Josephson array at offset charge 1/3 on the hyperkagome lattice: moment bootstrap

On the infinite hyperkagome lattice (corner-sharing triangles in three dimensions), each site has a phase θ and an integer charge n = −i∂/∂θ. A site has 4 neighbours. With ν = n − 1/3 and θ_ij = θ_i − θ_j,
H = ½ Σ ν_i² − (1/8) Σ_⟨ij⟩ cos θ_ij.
Bound the ground-state energy per site, e.

Bounds and proved ranges are rounded outwards (lower ends down, upper ends up). Gaps come from the rounded bounds.

A first lower bound is an uncertainty relation. Let C + iS = (1/8) Σ_j exp i(θ − θ_j) around a site, so that C² + S² ≤ 1/4. For A = ν − i(3/4)S, A†A ≥ 0 reads ν² ≥ ¾C − (9/16)S². A site's energy is at least ½ν² − ½C ≥ (9/32)C² − (1/8)C − 9/128, so e ≥ −97/1152. Using instead ν² ≥ 1/9 and C ≤ 1/2 gives −7/36.

Trial states give the upper bounds 0.0351 from a mean-field product with ⟨n⟩ = 0.22 and |⟨exp iθ⟩| = 0.55; 0.0310 from a product of clusters of 3 sites.

The bootstrap works with the moments of a large periodic lattice's ground state, which stays a ground state when averaged over the space group, complex conjugation and the global phase. Let 1 be a neighbour of site 0, with a prime for another such neighbour, and average over the choices. Products are Weyl-ordered. Then
e = ½⟨ν²⟩ − ¼⟨cos(θ₀ − θ₁)⟩.
Minimizing this under constraints that the ground state obeys gives a lower bound. For any operators O, the matrix ⟨O†O′⟩ is positive (positivity), and ⟨[H, O]⟩ = 0 (stationarity). As no O can lower the energy, the matrix G(O, O′) = ½⟨O†[H, O′] + O′†[H, O]⟩ is positive too (stability). For example,
⟨[H, ν₀ exp i(θ₀ − θ₁)]⟩ = −1/16 − (3/16)⟨cos(θ₁ − θ₁′)⟩ − ⟨ν₀ν₁ cos(θ₀ − θ₁)⟩ + ⟨ν₀² cos(θ₀ − θ₁)⟩ + (1/16)⟨cos(2θ₀ − 2θ₁)⟩ + (3/16)⟨cos(2θ₀ − θ₁ − θ₁′)⟩ = 0
G(exp(iθ), exp(iθ)) = 1/2 + ⟨ν⟩
G(exp(−iθ), exp(−iθ)) = 1/2 − ⟨ν⟩
G(exp i(θ₀ − θ₁), exp i(θ₀ − θ₁)) = 1

The first rung is positivity for the operators 1, ν₀, and ν_j and exp ±iθ_0j for the 4 neighbours j of site 0. Later rungs add stationarity and stability, which grow with the moments in use, and these groups of operators (not counting any that the first rung has):
phases (29 operators): exp iθ within three steps
far (28 operators): ν and exp iθ_ij on bonds with an end within one step
two-step (28 operators): exp iθ_ik for two-step paths ijk that contain site 0
doubles (44 operators): exp 2iθ_ij on bonds at site 0, and exp ±i(θ_ji + θ_jk) for paths ijk that contain site 0
kicks (52 operators): exp iθ_i times 1, ν_i, ν_j or exp iθ_ij, and adjoints, on the same bonds
currents (16 operators): ν_i exp ±iθ_ij there
integers: ⟨O†N(N − 1)O′⟩ is positive for phase factors O, as N = n₀ or n₀ + n_j is a whole number
Each dual certificate is checked in interval arithmetic. Its residual is controlled by a priori bounds from ⟨ν²⟩ ≤ 0.62, which holds because e is at most the energy of n = 0.

Each row keeps the earlier constraints. Where there was a choice, the first column shows the gap that each candidate would leave, and the best was taken. Gaps to 0.0310 are relative to the best trial state's gain over the state n = 0, which is 1/18 − 0.0310 ≈ 0.0246.
gap if added | added | moments | largest matrix | e ≥ | gap | seconds (other candidates excluded)
– | first rung | 16 | 14 | −0.0556 | 352% | 0.01
phases 352%, far 335%, two-step 313%, doubles 271%, kicks 250%, currents 251%, integers 262%, stationarity 352%, stability 352% | kicks | 56 | 26 | −0.0304 | 250% | 0.05
phases 250%, far 249%, two-step 247%, doubles 250%, currents 250%, integers 111%, stationarity 245%, stability 250% | integers | 95 | 26 | 0.0038 | 111% | 0.08
phases 111%, far 110%, two-step 109%, doubles 110%, currents 104%, stationarity 102%, stability 111% | stationarity | 95 | 26 | 0.0058 | 102% | 0.08
phases 102%, far 98%, two-step 100%, doubles 102%, currents 98%, stability 102% | currents | 98 | 30 | 0.0070 | 98% | 0.09
phases 98%, far 82%, two-step 79%, doubles 91%, stability 98% | two-step | 315 | 58 | 0.0116 | 79% | 0.2
phases 79%, far 76%, doubles 72%, stability 79% | doubles | 516 | 102 | 0.0132 | 72% | 0.7
phases 72%, far 68%, stability 72% | far | 667 | 126 | 0.0142 | 68% | 1
phases 68%, stability 68% | phases | 725 | 126 | 0.0142 | 68% | 1
– | stability | 940 | 126 | 0.0142 | 68% | 2
The last rung has 73 stationarity equations. Its gap is 214% without integers, 92% without currents, 76% without doubles, 75% without two-step, 74% without stationarity, 72% without far and still 68% without any one of kicks, phases or stability.

Some optimal moments of the first and last rungs follow. They are uncertified, and quantities at an optimum use their unrounded values. Extremizing a moment on the last rung, with the energy held below the best trial state's, proves a range for it. A dash marks a first-rung moment that isn't in e.
moment | first rung | last rung | proved range
⟨ν⟩ | – | −0.12 | −0.32 to 0.12
⟨ν²⟩ | 0.09 | 0.22 | 0.15 to 0.31
⟨cos(θ₀ − θ₁)⟩ | 0.40 | 0.39 | 0.17 to 0.48
⟨ν₀ν₁⟩ | – | −0.02 | −0.10 to 0.09
⟨cos(2θ₀ − 2θ₁)⟩ | – | 0.02 | −0.05 to 0.08
The mean charge ⟨n⟩ = ⟨ν⟩ + 1/3 is strictly between 0 and 1, which excludes a Mott insulator of integer filling. In all, 0.0142 ≤ e ≤ 0.0310.

With kicks, integers, stationarity, currents and two-step added, at other Josephson couplings:
factor | e ≥ | trial state's e | ⟨ν⟩
1/4 | 0.054487 | 0.054583 | −0.3336 to −0.3316
1/2 | 0.0502 | 0.0518 | −0.336 to −0.254
2 | −0.112 | −0.074 | −0.32 to 0.27
4 | −0.419 | −0.350 | −0.38 to 0.38